Temple's bound with a proved gap for a 16-site piece of the square lattice in the Hubbard model

The sites, with one orbital each, lie on a square grid:

     1   2   3   4
 5   6       7   8   9  10
11  12          13  14  15
                    16

The 19 nearest-neighbour bonds are 1–2–3–4, 5–6, 7–8–9–10, 11–12, 13–14–15, 1–6, 3–7, 4–8, 5–11, 6–12, 8–13, 9–14, 10–15 and 14–16. The Hamiltonian is H = −Σ tᵢⱼhᵢⱼ + U Σ nᵢ↑nᵢ↓, where hᵢⱼ = Σσ (c†ᵢσ cⱼσ + h.c.) hops along a bond. The hopping tᵢⱼ is 0.5 on 5–6 and 6–12, and 1 on the other bonds, with U = 3.

With four electrons and total spin 0, this finite lattice model has 5,440 multiplets, with energies E₀ ≤ E₁ ≤ …. We bound E₀ from both sides, using only products of the Hamiltonian with vectors.

Bounds are rounded outwards: lower ones (including Temple's ρ) down, and upper ones (the mean energies) up. Differences and percentages come from the printed numbers.

Temple's inequality says that a state with mean energy m and variance σ² gives E₀ ≥ m − σ²/(ρ − m), provided that m < ρ ≤ E₁. It follows from ⟨(H − E₀)(H − ρ)⟩ ≥ 0. A Ritz value for E₁ is an upper bound, so it can't serve as ρ. But the repulsion is positive, so no level Eⱼ falls as U grows, and at U = 0 all are known. The one-electron levels are ±2.7083, ±2.0636, ±1.7098, ±1.3058, ±0.8894, ±0.6979 and 0 (four times). Listing their occupations from the lowest up, the free singlets begin:

level | occupations | energy
E₀ | 22 | −9.5438
E₁ | 211 | −9.1900
E₂ | 202 | −8.8362
E₃ | 2101 | −8.7860
E₄ | 121 | −8.5453
E₅ | 2011 | −8.4322

The free E₁ gives ρ = −9.190, but at U = 3 the best trial state has m = −8.8517616, which is above it. So start from E₄ ≥ −8.546 and raise U in steps, with the start and the steps planned from the numerical low spectrum up to the final U. Eⱼ ≥ x means that at most j levels lie below x, so finding i of them in a window under x leaves at most j − i below the window, there and at all larger U. Residuals verify each value to 10⁻⁴ (0.05 s in all, without the planning).

U | known | eigenvalues found below that | conclusion
0.75 | E₄ ≥ −8.546 | −8.5534 | E₃ ≥ −8.554
1.1 | E₃ ≥ −8.554 | −8.5611 | E₂ ≥ −8.562
3 | E₂ ≥ −8.562 | −8.6118 | E₁ ≥ −8.612

So ρ = −8.612 is valid at U = 3, whereas such a chain from E₂ or E₃ is estimated to end near −8.85 or −8.80. The trial states are Lanczos vectors grown from the free ground singlet, which has Σ⟨nᵢ↑nᵢ↓⟩ = 0.0037 + 0.0175 + 0.0780 + 2×0.0274 + 3×0.00002 + 0.0005 + 0.0593 + 0.0434 + 0.0122 + 0.0126 + 0.0879 + 0.0186 + 0.0027 ≈ 0.3913, and so m ≈ −9.5438 + 3×0.3913. The tridiagonal matrix begins with −8.37, −0.64, 0.35, 3.94, 0.15 on its diagonal and 1.65, 2.96, 5.65, 5.70 beside it. Lehmann's bound is Temple's for the vector of the same Krylov space that makes it highest. Widths are shares of the 0.483 that m gains in all.

Lanczos steps | m ≥ E₀ | σ² | ρ − m | Temple | width | Lehmann | width
0 | −8.369 | 2.71 | −0.243 | no bound | – | no bound | –
1 | −8.705 | 0.352 | 0.093 | −12.5 | 786% | −12.2 | 724%
2 | −8.749 | 0.170 | 0.137 | −9.99 | 257% | −9.59 | 174%
3 | −8.7686 | 0.07065 | 0.1566 | −9.22 | 93% | −9.05 | 58%
4 | −8.781 | 0.0683 | 0.169 | −9.19 | 85% | −8.94 | 33%
6 | −8.807 | 0.0578 | 0.195 | −9.11 | 63% | −8.873 | 14%
8 | −8.828 | 0.0403 | 0.216 | −9.02 | 40% | −8.858 | 6.2%
10 | −8.8425 | 0.0235 | 0.2305 | −8.95 | 22% | −8.854 | 2.4%
12 | −8.8486 | 0.00777 | 0.2366 | −8.882 | 6.9% | −8.8524 | 0.79%
15 | −8.85111 | 0.00217 | 0.23911 | −8.8602 | 1.9% | −8.85184 | 0.15%
20 | −8.851740 | 0.000071 | 0.239740 | −8.85204 | 0.062% | −8.851771 | 0.0064%
25 | −8.8517616 | 0.0000030 | 0.2397616 | −8.851775 | 0.0028% | −8.851765 | 0.00070%

Taking E₀ ≈ −8.8517616, after 10 steps the upper bound is off by 0.0093 and Temple's by 0.098. The inequality allows the admixed states to sit at ρ, 0.240 above E₀, while their typical excitation energy σ²/(m − E₀) is 0.0235/0.0093 ≈ 2.5. Temple's last bound is −8.851775, and Lehmann's best gives −8.851765 ≤ E₀ ≤ −8.8517616. This singlet is nondegenerate, with the next at least 0.2397616 higher.